Ground state of a quantum graph with two independent loops and two Dirichlet ends

The wires are AB, AC, AH, BD, BE, CF, CJ, FG, FH, HJ, GO, JO of length 1; GI of length 3. On each, the Hamiltonian is −d²/dx². At an end marked O, ψ = 0. At the vertices A to J, ψ is continuous and its outgoing slopes add up to zero. Bound the lowest level λ₁.

Bounds are rounded outwards (lower ones down, upper ones up), and the tabulated energies are rounded up. Gaps come from the printed bounds.

The total length is 15, and cutting AB, BD, BE or GI would isolate a part from O, so rearrangement onto an interval with one free end gives λ₁ ≥ π²/900 ≥ 0.0109.

The torsion function w solves −w″ = 1. Its vertex values, named after the vertices, obey Σ(own − neighbour's)/ℓ = Σℓ/2, summed over a vertex's wires, of lengths ℓ:

6A − 2B − 2C − 2H = 3
−2A + 6B − 2D − 2E = 3
−2A + 6C − 2F − 2J = 3
−2B + 2D = 1
−2B + 2E = 1
−2C + 6F − 2G − 2H = 3
−6F + 14G − 2I = 15
−2A − 2F + 6H − 2J = 3
−2G + 2I = 9
−2C − 2H + 6J = 3

So (A, B, C, D, E, F, G, H, I, J) = (97, 117, 81, 121, 121, 76, 54, 81, 90, 58)/8.

wire | ℓ | w, with x from the first end | maximum | ∫w | ∫w²
AB | 1 | 97/8 + 3x − x²/2 | 117/8 at B | 323/24 | 181.65
AC | 1 | 97/8 − 3x/2 − x²/2 | 97/8 at A | 269/24 | 125.96
AH | 1 | 97/8 − 3x/2 − x²/2 | 97/8 at A | 269/24 | 125.96
BD | 1 | 117/8 + x − x²/2 | 121/8 at D | 359/24 | 223.77
BE | 1 | 117/8 + x − x²/2 | 121/8 at E | 359/24 | 223.77
CF | 1 | 81/8 − x/8 − x²/2 | 81/8 at C | 475/48 | 97.96
CJ | 1 | 81/8 − 19x/8 − x²/2 | 81/8 at C | 421/48 | 77.62
FG | 1 | 19/2 − 9x/4 − x²/2 | 19/2 at F | 197/24 | 68.01
FH | 1 | 19/2 + 9x/8 − x²/2 | 81/8 at H | 475/48 | 97.96
GI | 3 | 27/4 + 3x − x²/2 | 45/4 at I | 117/4 | 290.59
HJ | 1 | 81/8 − 19x/8 − x²/2 | 81/8 at H | 421/48 | 77.62
GO | 1 | 27/4 − 25x/4 − x²/2 | 27/4 at G | 83/24 | 15.76
JO | 1 | 29/4 − 27x/4 − x²/2 | 29/4 at J | 89/24 | 18.13

For a positive function, the least value of −w″/w is a lower bound (Barta), so λ₁ ≥ 1/max w ≥ 0.06611. As a trial state, w gives λ₁ ≤ ∫w/∫w² ≈ 147.75/1624.8, at most 0.09094.

A bound on λ₂ comes from the trace of the Green function. Between vertices it is the inverse R of the conductance matrix, and 48R has the lower triangle

A: 69
B: 69 117
C: 45 45 53
D: 69 117 45 165
E: 69 117 45 117 165
F: 36 36 36 36 36 48
G: 18 18 18 18 18 24 36
H: 45 45 37 45 45 36 18 53
I: 18 18 18 18 18 24 36 18 180
J: 30 30 30 30 30 24 12 30 12 36

Setting ψ = 0 at all vertices lowers no level, and reduces Σ1/λₙ by T = Σℓ(Rᵤᵤ + Rᵤᵥ + Rᵥᵥ)/3 = (255 + 167 + 167 + 399 + 399 + 137 + 119 + 108 + 137 + 756 + 119 + 36 + 36)/144 = 315/16. It leaves the lowest levels π²/9 and 4π²/9. So 1/λ₁ ≤ T + 9/π², or λ₁ ≥ 0.04854, and 1/λ₂ ≤ T + (45/4)/π² − 1/0.09094, or λ₂ ≥ 0.101.

With more digits, the energy of w is 147.750/1624.77 ≈ 0.090936, and its variance is 15/1624.77 − 0.090936² ≈ 0.000963. Temple's bound is 0.090936 − 0.000963/(0.101 − 0.090936), which leaves nothing. Each further step solves −v″ = w and replaces w by v. The table gives its energy and variance, and Temple's bound both with λ₂ ≥ 0.101 and with λ₂ ≥ 0.192, which an exact count of levels proves.

step | upper | variance | lower, with 0.101 | with 0.192 | smaller gap/upper | time so far
1 | 0.09094 | 0.000963 | no bound | 0.08141 | 10% | <1 ms
2 | 0.08938 | 3.1143×10⁻⁵ | 0.08669 | 0.08907 | 0.35% | 2 ms
3 | 0.089192 | 4.86×10⁻⁶ | 0.088780 | 0.089144 | 0.054% | 4 ms
4 | 0.08915625 | 9.85×10⁻⁷ | 0.0890730 | 0.0891466 | 0.011% | 5 ms